Ground-state bootstrap of a loop of four Josephson junctions

Superconducting islands 1, 2 and 3 and the ground, 0, are joined by the junctions 1–2, 1–3 (flux phase π), 2–0 and 3–0. A junction of the default area, 1, has capacitance C and Josephson energy 10, in units of e²/2C. A further capacitance C joins each of 1–2 and 2–3. H = 4nᵀc⁻¹n + V, where c is the capacitance matrix in units of C, nⱼ = −i ∂/∂φⱼ counts Cooper pairs, with no cut-off, and
  V = −10 cos φ₂ − 10 cos φ₃ + 10 cos(φ₁ − φ₃) − 10 cos(φ₁ − φ₂).
Bound the ground energy E₀ on both sides.

Bounds, including derived ones, are rounded outwards (lower ones down, upper ones up). Gaps and growth factors come from the printed numbers.

Here c = [3, −2, −1; −2, 4, −1; −1, −1, 3], so the charging energy is (44n₁² + 56n₁n₂ + 48n₁n₃ + 32n₂² + 40n₂n₃ + 32n₃²)/13. The ground state is invariant under (φ₁, φ₂, φ₃) → (−φ₁, −φ₂, −φ₃). For an angle θ, write i[H, θ] = 2κm with [θ, m] = i, and V′ = i[m, V]. The stationarity of m sin tθ is the recursion 2κt⟨m cos tθ m⟩ = ⟨V′ sin tθ⟩ − ½κt³⟨cos tθ⟩. For instance, at t = 1:
  θ = φ₁ − φ₃: κ = 28/13, m = (5n₁ + 2n₂ − 2n₃)/7, V′ = (20 sin φ₂ − 20 sin φ₃ − 70 sin(φ₁ − φ₃) + 30 sin(φ₁ − φ₂))/7
    ⟨m cos θ m⟩ = (−455 + 130⟨cos φ₁⟩ − 98⟨cos(φ₁ − φ₃)⟩ + 195⟨cos(φ₂ − φ₃)⟩ − 130⟨cos(φ₁ + φ₂ − φ₃)⟩ − 130⟨cos(φ₁ − 2φ₃)⟩ + 130⟨cos(φ₁ − φ₂ − φ₃)⟩ + 455⟨cos(2φ₁ − 2φ₃)⟩ − 195⟨cos(2φ₁ − φ₂ − φ₃)⟩)/392
  θ = φ₁ − φ₂: κ = 20/13, m = 0.8n₁ − 0.2n₂ + 0.2n₃, V′ = −2 sin φ₂ + 2 sin φ₃ − 6 sin(φ₁ − φ₃) + 10 sin(φ₁ − φ₂)
    ⟨m cos θ m⟩ = 1.625 + 0.325⟨cos φ₁⟩ − 0.25⟨cos(φ₁ − φ₂)⟩ − 0.975⟨cos(φ₂ − φ₃)⟩ − 0.325⟨cos(φ₁ − φ₂ + φ₃)⟩ + 0.325⟨cos(φ₁ − φ₂ − φ₃)⟩ − 0.325⟨cos(φ₁ − 2φ₂)⟩ + 0.975⟨cos(2φ₁ − φ₂ − φ₃)⟩ − 1.625⟨cos(2φ₁ − 2φ₂)⟩

For a real periodic F, H is the local energy ε = (H exp F)/exp F plus a positive form in the operators ∂ⱼ − ∂ⱼF. Take
  F = 1.1 cos φ₂ + 1.1 cos φ₃ − 1.3 cos(φ₁ − φ₃) + 1.4 cos(φ₁ − φ₂)
  ∂₁F = 1.3 sin(φ₁ − φ₃) − 1.4 sin(φ₁ − φ₂)
  ∂₂F = −1.1 sin φ₂ + 1.4 sin(φ₁ − φ₂)
  ∂₃F = −1.1 sin φ₃ − 1.3 sin(φ₁ − φ₃)
  ε = (−4099 + 264 cos φ₁ − 4740 cos φ₂ − 4740 cos φ₃ + 4680 cos(φ₁ − φ₃) − 5100 cos(φ₁ − φ₂) + 968 cos 2φ₂ + 1210 cos(φ₂ + φ₃) − 118 cos(φ₂ − φ₃) + 968 cos 2φ₃ − 572 cos(φ₁ + φ₂ − φ₃) − 572 cos(φ₁ − 2φ₃) + 308 cos(φ₁ − φ₂ + φ₃) + 264 cos(φ₁ − φ₂ − φ₃) + 308 cos(φ₁ − 2φ₂) + 1183 cos(2φ₁ − 2φ₃) − 1092 cos(2φ₁ − φ₂ − φ₃) + 980 cos(2φ₁ − 2φ₂))/650
A sum of squares proves ε ≥ −21.3, so E₀ ≥ −21.3.

At level L, an operator O combines products of up to L of V's exponentials, and of up to L − 1 with one nⱼ. Every state has ⟨O†O⟩ ≥ 0, and the ground state is stationary and has ⟨O†[H, O]⟩ ≥ 0 too. The least and greatest ⟨H⟩ that they allow bound E₀, by exactly checked semidefinite duals. The gap is from the lower bound to the best trial energy, relative to the zero-point energy, E₀ − min V ≈ 8.87.

L | operators | lower, from ⟨O†O⟩ alone | lower | upper | gap | seconds
1 | 12 | −21.32 | −20.86 | none | 0.16 | 0.1
2 | 62 | −19.61 | −19.488 | −17.27 | 0.0082 | 5

Trial states give E₀ ≤ −16.10 (a product state) and E₀ ≤ −19.415 (all |nⱼ| ≤ 9). With constraints left out at level 2:

restriction | lower | distance from the best trial energy grows by
no exponential multiplies an nⱼ | −19.81 | ×5.4
only multiples of one term's angle | −19.56 | ×2.0
no new operator uses φ₁ − φ₃ | −19.66 | ×3.4
no new operator uses φ₁ − φ₂ | −19.64 | ×3.1
no new operator uses φ₃ | −19.67 | ×3.5

The constraints bound other means too. The last two columns are uncertified.

mean of | certified at level 2, with ⟨H⟩ ≤ the trial energy | an optimum of ⟨O†O⟩ ≥ 0 at level 1 | product state
cos(φ₁ − φ₂) | [0.594, 0.652] | 0.65 | 0.42
cos(φ₁ − φ₃) | [−0.612, −0.536] | −0.61 | −0.42
cos φ₂ | [0.516, 0.595] | 0.59 | 0.66
cos φ₃ | [0.516, 0.595] | 0.59 | 0.66
n₁² | [0.95, 1.11] | 0.84 | 0.55
n₁n₂ | [−0.67, −0.54] | −0.49 | 0 within 10⁻⁴
n₃² | [0.86, 1.07] | 0.67 | 0.74

With a flux phase of 0 on junction 1–3 instead, level 2 and a trial state put E₀ in [−29.2127, −29.2094], lower by at least 9.72.